Choosing moments to bound the energy of a seven-site cluster with 14 bonds in the extended Hubbard model

The seven sites have one orbital each, and the 14 bonds are 1–2–…–7, 1–3, 1–7, 2–5, 2–7, 3–6, 3–7, 4–7 and 5–7. The Hamiltonian is H = −t Σ hᵢⱼ + U Σ nᵢ↑nᵢ↓ + V Σ (nᵢ − 1)(nⱼ − 1), where hᵢⱼ = Σσ (c†ᵢσ cⱼσ + h.c.) hops along a bond. Here t = −1, U = 4 and V = 1.5 on the bonds, so energies are in units of |t|.

E₀ is the lowest energy of this finite lattice model with four electrons. Which of nine families of constraints raise a lower bound on it most?

Bounds are rounded outwards (lower ones down, upper ones up), and in the table of candidates, shares between 1.5% and 2% are rounded down. Unless stated otherwise, gaps and percentages come from the printed numbers.

The one-electron levels are −2.503, −1.551, −1, 0 (twice), 0.860 and 4.194, so four free electrons close a shell below a gap of 0.551, at a total of −8.11. With the interaction, the best determinant found, which breaks spin symmetry with |n↑ − n↓| up to 0.64, gives E₀ ≤ −5.1731, and a Lanczos vector of spin 0 over 441 determinants gives E₀ ≤ −5.5706. Their difference, 0.3975, serves as the correlation energy.

A ground state makes the matrix ⟨A†B⟩ positive semidefinite for A, B in any list of operators, and has ⟨A†(Σnᵢ − 4)⟩ = 0, so the least ⟨H⟩ under these conditions is a lower bound. The first list has 1, cᵢσ, nᵢ, nᵢ↑nᵢ↓, cᵢ↑cᵢ↓, the spins Sᵢ and their adjoints. Averaging over spin rotations and the symmetry (4↔6) leaves 123 unknown moments, and the bound is −7.8285. No state has the optimal moments found. They make site 7 empty, single and double with probabilities p₀ = 0.000, p₁ = 0.686 and p₂ = 0.314, for which Cauchy–Schwarz limits √(⟨h₁₇⟩² + ⟨h₂₇⟩² + ⟨h₃₇⟩² + ⟨h₄₇⟩² + ⟨h₅₇⟩² + ⟨h₆₇⟩²) to √(8p₁)(√p₀ + √p₂) = 1.31, yet they have √(1.189² + 0.134² + 0.097² + 0.684² + 1.109² + 0.684²) = 1.90.

At site 1 the equations of motion are
  [c₁↑, H] = c₂↑ + c₃↑ + c₇↑ + 4n₁↓c₁↑ + φc₁↑,
  [n₁↓c₁↑, H] = 4n₁↓c₁↑ + φn₁↓c₁↑ + (n₁↓c₂↑ − S⁻₁c₂↓ + c†₂↓c₁↑c₁↓) + (n₁↓c₃↑ − S⁻₁c₃↓ + c†₃↓c₁↑c₁↓) + (n₁↓c₇↑ − S⁻₁c₇↓ + c†₇↓c₁↑c₁↓),
where φ = 1.5(n₂ − 1) + 1.5(n₃ − 1) + 1.5(n₇ − 1) is the potential of the other sites.
They suggest some of these nine candidates, each taken together with adjoints, spin-rotated images and i ↔ j:
- Hubbard operators: nᵢ↓cᵢ↑ on the 7 sites
- bond hops: c†ᵢσ cⱼσ′ on the 14 bonds
- spin-dressed electrons: Sᶻᵢcⱼ↑ + S⁻ᵢcⱼ↓ on the 14 bonds
- pair-dressed holes: c†ⱼ↓cᵢ↑cᵢ↓ on the 14 bonds
- electron triples: cᵢ↑cᵢ↓cⱼ↑ on the 14 bonds
- spin-dressed Hubbard operators: Sᶻᵢ(nⱼ↓ − ½)cⱼ↑ + S⁻ᵢ(nⱼ↑ − ½)cⱼ↓ on the 14 bonds
- distant hops: c†ᵢσ cₖσ′ on the 7 pairs i, k two bonds apart
- distant pairs: cᵢσ cₖσ′ on the 7 pairs i, k two bonds apart
- two-site density matrices: ρ ⪰ 0 on the 14 bonds

Each round tries every candidate left. The table gives the share of the remaining gap that it closes, and the best is kept. A row ends when its family is kept. We stop after six rounds. Figures for sets whose bounds aren't printed use unrounded values.

candidate | round 1 | round 2 | round 3 | round 4 | round 5 | round 6
Hubbard operators | 5% | 8% | 1.5% | 2% | 3% | 12%
bond hops | 75%
spin-dressed electrons | 0.1% | 7% | 3% | 10% | 6%
pair-dressed holes | 5% | 7% | 11% | 9% | 5% | 16%
electron triples | 5% | 6% | 24%
spin-dressed Hubbard operators | 0% | 0% | 0% | 0% | 0% | 3%
distant hops | 50% | 70%
distant pairs | 0% | 4% | 15% | 18%
two-site density matrices | 12% | 6% | 12% | 10% | 4% | 4%

round | added | moments | largest block | seconds for the kept set | E₀ ≥ | gap/correlation energy
1 | bond hops | 431 | 34 | 0.2 | −6.1456 | 145%
2 | distant hops | 554 | 43 | 0.2 | −5.7458 | 44%
3 | electron triples | 772 | 43 | 0.6 | −5.7030 | 33%
4 | distant pairs | 772 | 43 | 0.6 | −5.6786 | 27%
5 | spin-dressed electrons | 979 | 43 | 1 | −5.6720 | 26%
6 | pair-dressed holes | 1208 | 50 | 1.7 | −5.6555 | 21%

The spin-dressed electrons work together with the bond hops: they raise the bound by 0.002 in round 1, but by 0.037 in round 2. Once the bond hops are in, the gain from two-site density matrices falls from 0.282 to 0.034. Leaving one family out of the final set multiplies its gap by 5.7 (bond hops), 4.2 (distant hops), 1.45 (electron triples), 1.07 (distant pairs), 1.21 (spin-dressed electrons) and 1.19 (pair-dressed holes).

Here are some uncertified moments of the optima found, beside the symmetry-averaged trial state's. Some spin correlations are left out.

moment | round 1 | round 2 | round 6 | trial state
⟨n₁⟩ | 0.199 | 0.245 | 0.244 | 0.215
⟨n₂⟩ | 0.403 | 0.344 | 0.334 | 0.313
⟨n₃⟩ | 0.888 | 0.906 | 0.892 | 0.882
⟨n₄⟩ | 0.271 | 0.244 | 0.237 | 0.225
⟨n₅⟩ | 0.656 | 0.693 | 0.682 | 0.665
⟨n₁↑n₁↓⟩ | 0.00007 | 0.001 | 0.003 | 0.004
⟨n₂↑n₂↓⟩ | 0.002 | 0.006 | 0.006 | 0.010
⟨n₃↑n₃↓⟩ | 0.098 | 0.104 | 0.103 | 0.094
⟨n₄↑n₄↓⟩ | 0.001 | 0.003 | 0.004 | 0.006
⟨n₅↑n₅↓⟩ | 0.022 | 0.035 | 0.034 | 0.030
⟨h₁₂⟩ | 0.132 | 0.133 | 0.169 | 0.246
⟨h₁₃⟩ | −0.191 | −0.290 | −0.270 | −0.219
⟨h₁₇⟩ | −0.830 | −0.971 | −1.019 | −1.045
⟨h₂₃⟩ | −0.785 | −0.821 | −0.865 | −0.893
⟨h₂₅⟩ | −0.714 | −0.709 | −0.655 | −0.594
⟨S₁·S₂⟩ | – | – | −0.009 | −0.008
⟨S₁·S₃⟩ | – | – | −0.016 | −0.009
⟨S₁·S₇⟩ | – | – | −0.128 | −0.122
⟨S₂·S₃⟩ | – | – | −0.125 | −0.116

The mean occupations per one-electron orbital, each rounded on its own, are:

level | round 1 | round 2 | round 6 | trial state
−2.503 | 1.904 | 1.753 | 1.745 | 1.760
−1.551 | 1.424 | 1.582 | 1.637 | 1.657
−1.000 | 0.485 | 0.381 | 0.349 | 0.346
0.000 | 0.040 | 0.095 | 0.091 | 0.078
0.860 | 0.021 | 0.060 | 0.054 | 0.047
4.194 | 0.087 | 0.034 | 0.033 | 0.034

With the multipliers checked in interval arithmetic, the families kept give −5.6555 ≤ E₀ ≤ −5.5706. For other values of V, here is the bracket with the first list and Hubbard operators, and the share of it that one more family closes.

V | 0 | 0.5 | 1 | 2 | 4
E₀ ≤ | −6.745 | −6.022 | −5.511 | −6.131 | −10.957
E₀ ≥ | −7.288 | −7.179 | −7.223 | −8.891 | −16.005
bond hops | 36% | 64% | 69% | 74% | 42%
spin-dressed electrons | 69% | 34% | 16% | 7% | 9%
pair-dressed holes | 24% | 15% | 8% | 2% | 5%
electron triples | 0% | 6% | 9% | 23% | 46%
spin-dressed Hubbard operators | 42% | 18% | 7% | 2% | 3%
distant hops | 0% | 36% | 43% | 73% | 31%
distant pairs | 0% | 0% | 0% | 3% | 3%
two-site density matrices | 6% | 26% | 26% | 39% | 72%